Three bosons in a tilted box with a barrier, in one dimension

Three bosons (ħ = m = 1) move in the continuum between hard walls at x = ±5, in the potential v(x) = 0.05x + 4χ[−0.25, 0.25], where χ is 1 on its interval and 0 elsewhere. They have the softened dipolar repulsion w(r) = 0.5/(r² + 1)^(3/2). E is the lowest level, and E′ the second level.

Bounds, including those on one-particle levels and Onsager's cost, are rounded outwards (lower ones down, upper ones up). Tabulated gaps come from the printed numbers.

The lowest one-particle levels are:
orbital | free wavenumber | energy to first order in v | certified at least
1 | (1/10)π | 0.049 + 0.399 | 0.061
2 | (1/5)π | 0.197 + 0.003 | 0.303
3 | (3/10)π | 0.444 + 0.393 | 0.620
4 | (2/5)π | 0.790 + 0.013 | 0.877
5 | (1/2)π | 1.234 + 0.380 | 1.523
Dropping w gives E ≥ 3 × 0.061 = 0.183.

Onsager: w is positive definite, so the three particles with countercharges 0.8, 0.8 and 0.5 at −3.25, −1.75 and 2.25 have energy ≥ 0, self-terms included. In place of their repulsion, v gains 0.8w(|x + 3.25|) + 0.8w(|x + 1.75|) + 0.5w(|x − 2.25|), at a cost of ½(3 + 0.8² + 0.8² + 0.5²)w(0) + 0.64w(1.5) + 0.4w(4) + 0.4w(5.5) ≤ 1.192. The new levels give E ≥ 3 × 0.433 − 1.192 = 0.107, worse than dropping w.

A preliminary trial state gives E ≤ 0.66. Bazley's inequality w ≥ P[P(w + c)⁻¹P]⁻¹P − c holds for any projection P and shift c > 0. If P keeps the orbital products with energy under the cutoff 0.66 + 3c, all others stay at or above 0.66, and a finite matrix gives the bound. Projected singly, the pairs in the orbitals (1,1,1), even or odd under exchange, would trade means for harmonic means:
pair | number | ⟨w⟩ | 1/⟨1/(w + 0.1)⟩ − 0.1
(1,1) even | 3 | 0.231 | 0.151
First order is about 0.183 + 3 × 0.231 ≈ 0.876. The cutoff 0.96 keeps five states and gives 0.581. The best trial state's main configurations in the first eight orbitals have these uncertified weights.
orbitals | energy | in that matrix's lowest state | in the best trial state
(1,1,2) | 2 × 0.061 + 0.303 = 0.425 | 0.7922 | 0.9280
(1,1,1) | 3 × 0.061 = 0.183 | 0.2072 | 0.0569
(2,3,3) | 0.303 + 2 × 0.620 = 1.543 | left out | 0.0069
(1,2,5) | 0.061 + 0.303 + 1.523 = 1.887 | left out | 0.0022
(1,1,3) | 2 × 0.061 + 0.620 = 0.742 | 0.0006 | 0.0022
(1,3,3) | 0.061 + 2 × 0.620 = 1.301 | left out | 0.0009
(2,2,3) | 2 × 0.303 + 0.620 = 1.226 | left out | 0.0005
all others | – | under 0.0005 | 0.0024

Rayleigh–Ritz gives upper bounds, and gaps are relative to w's effect, 0.469.
c | cutoff | states | lower | upper | gap | time
0.1 | 0.96 | 5 | 0.581 | 0.669 | 19% | 40 ms
0.3 | 1.56 | 13 | 0.630 | 0.660 | 6.4% | 40 ms
1 | 3.66 | 49 | 0.6491 | 0.6536 | 0.96% | 40 ms
2 | 6.66 | 131 | 0.65193 | 0.65253 | 0.13% | 50 ms
5 | 15.66 | 488 | 0.652318 | 0.652400 | 0.017% | 0.14 s
10 | 30.66 | 1360 | 0.652332 | 0.652395 | 0.013% | 1.1 s
At the fixed cutoff 15.66, c = 0.25 gives 0.652104, c = 2.5 gives 0.652300, c = 5 gives 0.652318 and c = 5.5 gives only the omitted states' 15.66 − 3 × 5.5 = −0.84. Altogether 0.652332 ≤ E ≤ 0.652395. Even without w, the enclosures of the orbital energies would leave a gap of 3.6×10⁻⁵.

The same method encloses the other states.
state | bound without w | main orbitals and weight | lower | upper | minus E
second level | 0.425 | (1,1,1), 89% | 0.827622 | 0.827681 | [0.175227, 0.175349]
third level | 0.667 | (1,2,2), 98% | 0.902051 | 0.902111 | [0.249656, 0.249779]

Other repulsions give:
w | E | E′ − E
0.05/(r² + 1)^(3/2) | [0.25258, 0.25263] | [0.19930, 0.19941]
0.125/(r² + 1)^(3/2) | [0.35245, 0.35251] | [0.13756, 0.13767]
0.25/(r² + 1)^(3/2) | [0.50423, 0.50432] | [0.05609, 0.05623]
0.75/(r² + 1)^(3/2) | [0.75744, 0.75754] | [0.24728, 0.24748]